Bazley's projection for a perturbed oscillator in two dimensions

(a) A particle in two dimensions has H = −∇² + V with V = V₀ + P, V₀ = 4r² and P = 4/(r⁴ + 2) (ħ²/2m = 1). E₀ is its lowest energy. Bound E₀ from below using only matrix elements of 1/P.
(b) As in (a), with P = 12/(r⁴ + 2).

Bounds are rounded outwards (lower ones down, upper ones up). Gaps and percentages come from the rounded numbers as printed.

(a) The ground state has no node, so work among radial states. Here ∇²ψ = ψ″ + ψ′/r, with weight r.

With V₀ alone the levels are eₙ = 2(4n + 2), so E₀ ≥ 4. As P > 0, Cauchy–Schwarz gives P ≥ Σ|φᵢ⟩(M⁻¹)ᵢⱼ⟨φⱼ| over the first few eigenfunctions, with Mᵢⱼ = (φᵢ, φⱼ/P). This leaves all other levels unmoved. Here 1/P = r⁴/4 + 1/2. In units of ‖φ₀‖², integrals are averages over e^(−2r²), with ⟨rⁿ⁺²⟩/⟨rⁿ⟩ = (n + 2)/4.

Start with φ₀ = e^(−r²):
  M₀₀ = ⟨1/2 + r⁴/4⟩ = 1/2 + 1/8 = 5/8
The lowest level moves to 4 + 8/5 = 28/5, which is under e₁ = 12 and so bounds E₀.

Add φ₁ = (1 − 2r²)e^(−r²), of energy 12 and squared norm 1:
  M₀₁ = ⟨1/2 − r² + r⁴/4 − r⁶/2⟩ = 1/2 − 1/2 + 1/8 − 3/8 = −1/4
  M₁₁ = ⟨1/2 − 2r² + 9r⁴/4 − r⁶ + r⁸⟩ = 1/2 − 1 + 9/8 − 3/4 + 3/2 = 11/8
On this span the operator is diag(e) + M⁻¹diag(‖φ‖²) = [[292/51, 16/51], [16/51, 652/51]]. Its characteristic equation 51E² − 944E + 3728 = 0 has no root below 5.7115, which is under e₂ = 20 and so bounds E₀.

Add φ₂ = (1 − 4r² + 2r⁴)e^(−r²), of energy 20 and squared norm 1:
  M₀₂ = ⟨1/2 − 2r² + 5r⁴/4 − r⁶ + r⁸/2⟩ = 1/2 − 1 + 5/8 − 3/4 + 3/4 = 1/8
  M₁₂ = ⟨1/2 − 3r² + 21r⁴/4 − 7r⁶/2 + 5r⁸/2 − r¹⁰⟩ = 1/2 − 3/2 + 21/8 − 21/8 + 15/4 − 15/4 = −1
  M₂₂ = ⟨1/2 − 4r² + 41r⁴/4 − 10r⁶ + 7r⁸ − 4r¹⁰ + r¹²⟩ = 1/2 − 2 + 41/8 − 15/2 + 21/2 − 15 + 45/4 = 23/8
On this span the operator is diag(e) + M⁻¹diag(‖φ‖²) = [[2504/437, 8/23, 20/437], [8/23, 300/23, 8/23], [20/437, 8/23, 8944/437]]. Its characteristic equation 437E³ − 17148E² + 200464E − 667072 = 0 has no root below 5.7134, which is under e₃ = 28 and so bounds E₀.

Upper bound. Take ψ = (2 + 2r² + r⁴ + r⁶)φ with φ = e^(−2r²), where the prefactor cancels the denominator of P. Averaging over the normalized φ², ⟨rⁿ⁺²⟩/⟨rⁿ⟩ = (n + 2)/8, so ⟨r²⟩ = 1/4, ⟨r⁴⟩ = 1/8, ⟨r⁶⟩ = 3/32, ⟨r⁸⟩ = 3/32, ⟨r¹⁰⟩ = 15/128, ⟨r¹²⟩ = 45/256 and ⟨r¹⁴⟩ = 315/1024. Then
  norm = ⟨r¹² + 2r¹⁰ + 5r⁸ + 8r⁶ + 8r⁴ + 8r² + 4⟩ = 45/256 + 15/64 + 15/32 + 3/4 + 1 + 2 + 4 = 2209/256
  kinetic = ⟨16r¹⁴ − 16r¹² + 36r¹⁰ + 16r⁸ + 32r⁴ + 16r²⟩ = 315/64 − 45/16 + 135/32 + 3/2 + 4 + 4 = 1013/64
  potential = ⟨4r¹⁴ + 8r¹² + 20r¹⁰ + 36r⁸ + 40r⁶ + 44r⁴ + 32r² + 8⟩ = 315/256 + 45/32 + 75/32 + 27/8 + 15/4 + 11/2 + 8 + 8 = 8603/256
and E₀ ≤ (1013/64 + 8603/256)/(2209/256) = 12655/2209 < 5.7289.

So 5.7134 ≤ E₀ ≤ 5.7289, a gap of 0.90% of the shift that P causes (1.72). Numerically (uncertified) E₀ ≈ 5.71600. On the same scale the lower bounds 4.0000, 5.6000, 5.7115 and 5.7134 miss it by 100%, 6.7%, 0.26% and 0.15%, and the upper by 0.75%.

(b) With V₀ alone the levels are eₙ = 2(4n + 2), so E₀ ≥ 4. Here 1/P = r⁴/12 + 1/6.

Start with φ₀ = e^(−r²):
  M₀₀ = ⟨1/6 + r⁴/12⟩ = 1/6 + 1/24 = 5/24
The lowest level moves to 4 + 24/5 = 44/5, which is under e₁ = 12 and so bounds E₀.

Add φ₁ = (1 − 2r²)e^(−r²), of energy 12 and squared norm 1:
  M₀₁ = ⟨1/6 − r²/3 + r⁴/12 − r⁶/6⟩ = 1/6 − 1/6 + 1/24 − 1/8 = −1/12
  M₁₁ = ⟨1/6 − 2r²/3 + 3r⁴/4 − r⁶/3 + r⁸/3⟩ = 1/6 − 1/3 + 3/8 − 1/4 + 1/2 = 11/24
On this span the operator is diag(e) + M⁻¹diag(‖φ‖²) = [[156/17, 16/17], [16/17, 244/17]]. Its characteristic equation 17E² − 400E + 2224 = 0 has no root below 9.01, which is under e₂ = 20 and so bounds E₀.

Add φ₂ = (1 − 4r² + 2r⁴)e^(−r²), of energy 20 and squared norm 1:
  M₀₂ = ⟨1/6 − 2r²/3 + 5r⁴/12 − r⁶/3 + r⁸/6⟩ = 1/6 − 1/3 + 5/24 − 1/4 + 1/4 = 1/24
  M₁₂ = ⟨1/6 − r² + 7r⁴/4 − 7r⁶/6 + 5r⁸/6 − r¹⁰/3⟩ = 1/6 − 1/2 + 7/8 − 7/8 + 5/4 − 5/4 = −1/3
  M₂₂ = ⟨1/6 − 4r²/3 + 41r⁴/12 − 10r⁶/3 + 7r⁸/3 − 4r¹⁰/3 + r¹²/3⟩ = 1/6 − 2/3 + 41/24 − 5/2 + 7/2 − 5 + 15/4 = 23/24
On this span the operator is diag(e) + M⁻¹diag(‖φ‖²) = [[4016/437, 24/23, 60/437], [24/23, 348/23, 24/23], [60/437, 24/23, 9352/437]]. Its characteristic equation 437E³ − 19980E² + 287248E − 1285824 = 0 has no root below 9.011, which is under e₃ = 28 and so bounds E₀.

Upper bound. Take ψ = (2 + 2r² + r⁴ + r⁶)φ with φ = e^(−7r²/4), where the prefactor cancels the denominator of P. Averaging over the normalized φ², ⟨rⁿ⁺²⟩/⟨rⁿ⟩ = (n + 2)/7, so ⟨r²⟩ = 2/7, ⟨r⁴⟩ = 8/49, ⟨r⁶⟩ = 48/343, ⟨r⁸⟩ = 384/2401, ⟨r¹⁰⟩ = 3840/16807, ⟨r¹²⟩ = 46080/117649 and ⟨r¹⁴⟩ = 92160/117649. Then
  norm = ⟨r¹² + 2r¹⁰ + 5r⁸ + 8r⁶ + 8r⁴ + 8r² + 4⟩ = 46080/117649 + 7680/16807 + 1920/2401 + 384/343 + 64/49 + 16/7 + 4 = 1218804/117649
  kinetic = ⟨49r¹⁴/4 − 35r¹²/2 + 109r¹⁰/4 + 6r⁸ − 6r⁶ + 18r⁴ + 9r²⟩ = 23040/2401 − 115200/16807 + 104640/16807 + 2304/2401 − 288/343 + 144/49 + 18/7 = 245346/16807
  potential = ⟨4r¹⁴ + 8r¹² + 20r¹⁰ + 44r⁸ + 56r⁶ + 68r⁴ + 64r² + 24⟩ = 368640/117649 + 368640/117649 + 76800/16807 + 16896/2401 + 384/49 + 544/49 + 128/7 + 24 = 9305784/117649
and E₀ ≤ (245346/16807 + 9305784/117649)/(1218804/117649) < 9.045.

So 9.011 ≤ E₀ ≤ 9.045, a gap of 0.68% of the shift that P causes (5.02). Numerically (uncertified) E₀ ≈ 9.0238. On the same scale the lower bounds 4.000, 8.800, 9.010 and 9.011 miss it by 100%, 4.5%, 0.27% and 0.25%, and the upper by 0.42%.